Error bounds on the number of promoted electrons in thioketene

Thioketene, H₂CCS, is planar (yz), with C–C′–S in that order along the twofold axis z. It has C–H = 1.09 Å, C–C′ = 1.31 Å, C′–S = 1.56 Å and ∠HCC′ = 121°. Ĥ is the Coulomb Hamiltonian of 16 electrons (14 more are frozen) in 11 orbitals: 6a₁² 7a₁² 8a₁² 2b₂² 9a₁² 2b₁² 3b₂² 3b₁² of Hartree–Fock (RHF) in cc-pVDZ, and the lowest 3 of the 6 virtual combinations closest to the STO-3G space. Its rounded integrals define a finite-basis problem, not the continuum one. Energies are in mEh, with totals counted from E(RHF) = −474.381 Eh. The Fock levels are 6a₁ −1111 (42% on C′), 7a₁ −990 (33% on C′), 8a₁ −711 (44% on C), 2b₂ −623 (49% on C), 9a₁ −585 (65% on S), 2b₁ −499 (46% on C′), 3b₂ −423 (65% on S), 3b₁ −326 (56% on S), 4b₂ 145 (58% on C′), 4b₁ 273 (49% on C′) and 10a₁ 463 (46% on S). Percentages are uncertified weights of orbitals on sets of like atoms and, below, of vectors in excitations i → a of the RHF determinant (only the largest are listed).

ψ is the lowest of 2377 ¹A₁ states (in C₂v), and A is the number of promoted electrons, the total occupation of the orbitals that RHF leaves empty. Operators are projected on these states. Enclose ⟨A⟩ in ψ from the means E, a and standard deviations σ, Δ of Ĥ, A in trial states φ: configuration interaction truncated by excitation rank. A sharp floor under the second level may be used. Bounds are rounded outwards. Widths are taken from the printed bounds; other table entries, intermediate steps and diagnostics use unrounded values.

As an exception, ratios quoted in the text come from the printed numbers. Bounds on sin θ are rounded up, and the worst-case cos θ down.

The one-electron matrix of A has the rounded eigenvalues 0 (×8), 1 (×3). Filling the unrounded ones from either end with 8 pairs gives A₋ = 0 ≤ A ≤ A₊ = 6. The determinant is an eigenstate of A, with Δ = 0, and its σ² = 336² is 10% 9a₁ 3b₂ → 4b₂ 10a₁, 8.2% 3b₂² → 4b₂² and 7.0% 2b₁² → 4b₁². The second ¹A₁ level (58% 3b₂ → 4b₂), rounded down, is β = 212. A verified Cholesky factorization of Ĥ − β plus a rank-one term proves that only ψ lies below it (this step needs the whole matrix, and is not timed below).

Write ψ = φ cos θ + χ sin θ, with χ ⊥ φ. Any admixture of levels above β adds to the spread of φ's energy, so (Temple, Eckart) tan θ ≤ σ/(β − E), which for CISD is 115.3/(212 + 81.2): at worst, sin θ = 0.366 and cos θ = 0.9306. If B ⪰ 0 has mean b in φ, Cauchy–Schwarz gives ⟨B⟩ ≥ ⟨ψ|B|φ⟩²/b ≥ (b cos θ − Δ sin θ)²/b for a positive bracket (Weinhold). Here a = 0.129 and Δ = 0.4889. For B = A the bracket is 0.129×0.9306 − 0.4889×0.366 = −0.059, which adds nothing to A₋. For B = 6 − A the bracket is 5.871×0.9306 − 0.4889×0.366 = 5.285, so ⟨A⟩ ≤ 6 − 5.285²/5.871 ≈ 1.25.

The same steps for each trial state, with the milliseconds taken to find it, give:
φ | dimension | ms | E | σ | a | Δ | sin θ ≤ | lower | upper
RHF | 1 | <0.1 | 0.0 | 336 | 0.000 | 0 | 0.846 | A₋ | 4.30
CISD | 97 | 1 | −81.2 | 115 | 0.129 | 0.489 | 0.366 | A₋ | 1.25
CISDT | 449 | 11 | −83.9 | 87.4 | 0.141 | 0.514 | 0.284 | A₋ | 0.89
CISDTQ | 1281 | 210 | −87.1 | 21.9 | 0.158 | 0.551 | 0.0732 | 0.08 | 0.27
CISDTQ5 | 2049 | 1100 | −87.2 | 9.17 | 0.159 | 0.554 | 0.0307 | 0.126 | 0.199

Every other configuration has A ≥ 1, so the RHF determinant has a weight of at least 0.801 in ψ. The width at CISDTQ5 is 46% of 0.159, the distance from RHF's 0 to the uncertified true 0.159.

Diagonalization (uncertified) gives E₀ = −87.24 and ⟨A⟩ = 0.1589, and locates the slack. For some of the trial states, the table compares the bound on sin θ that an exact E₀ would allow with the true value, and then shows what the error χ is made of and how much it changes ⟨A⟩:
φ | E − E₀ | Eckart's √((E − E₀)/(β − E₀)) | true sin θ | χ | cosine of χ and (A − a)φ | linear term, sin 2θ ⟨χ, Aφ⟩ | ⟨A⟩ − a
CISD | 6.0 | 0.15 | 0.060 | 43% quadruples | 0.31 | 0.018 | 0.030
CISDT | 3.4 | 0.11 | 0.042 | 87% quadruples | 0.26 | 0.011 | 0.018
CISDTQ | 0.15 | 0.023 | 0.0071 | 79% 5-fold excitations | 0.11 | 0.00087 | 0.0011
CISDTQ5 | 0.024 | 0.0091 | 0.0027 | 98% 6-fold excitations | 0.059 | 0.00018 | 0.00022

At CISDT, the bound on sin θ is 6.8 times the truth: it allows for an error only 299 above E₀, while the root-mean-square excitation is 2080. For CISDT, (A − a)φ is 88% doubles and χ mainly quadruples, and taking the two as parallel overstates the linear term 3.8-fold.

With CISDTQ5's sin θ ≤ 0.0307, other observables are bounded too:
observable | range | RHF | a | Δ | lower | upper
electron repulsion, Σ1/r_ij over pairs of the 16 active electrons (in Eh) | [36.8, 48] | 38.59 | 38.54 | 0.892 | 38.48 | 38.61
dipole moment μ_z, Σqz over all charges q, about the centre of nuclear charge (in D) | [−51.6, 42.9] | −1.5 | −1.1 | 7.76 | −1.7 | −0.5

Varying C–C′, with new orbitals, CISDTQ5 gives:
C–C′ | β − E | σ | sin θ ≤ | range | a | Δ | lower | upper
1.10 Å | 303 | 7.57 | 0.0250 | [0, 6] | 0.124 | 0.492 | 0.101 | 0.153
1.31 Å | 299 | 9.17 | 0.0307 | [0, 6] | 0.159 | 0.554 | 0.126 | 0.199
1.50 Å | 282 | 10.7 | 0.0381 | [0, 6] | 0.196 | 0.612 | 0.151 | 0.251
1.80 Å | 217 | 15.3 | 0.0705 | [0, 6] | 0.28 | 0.722 | 0.18 | 0.42
2.10 Å | 123 | 14.6 | 0.118 | [0, 6] | 0.47 | 0.854 | 0.28 | 0.75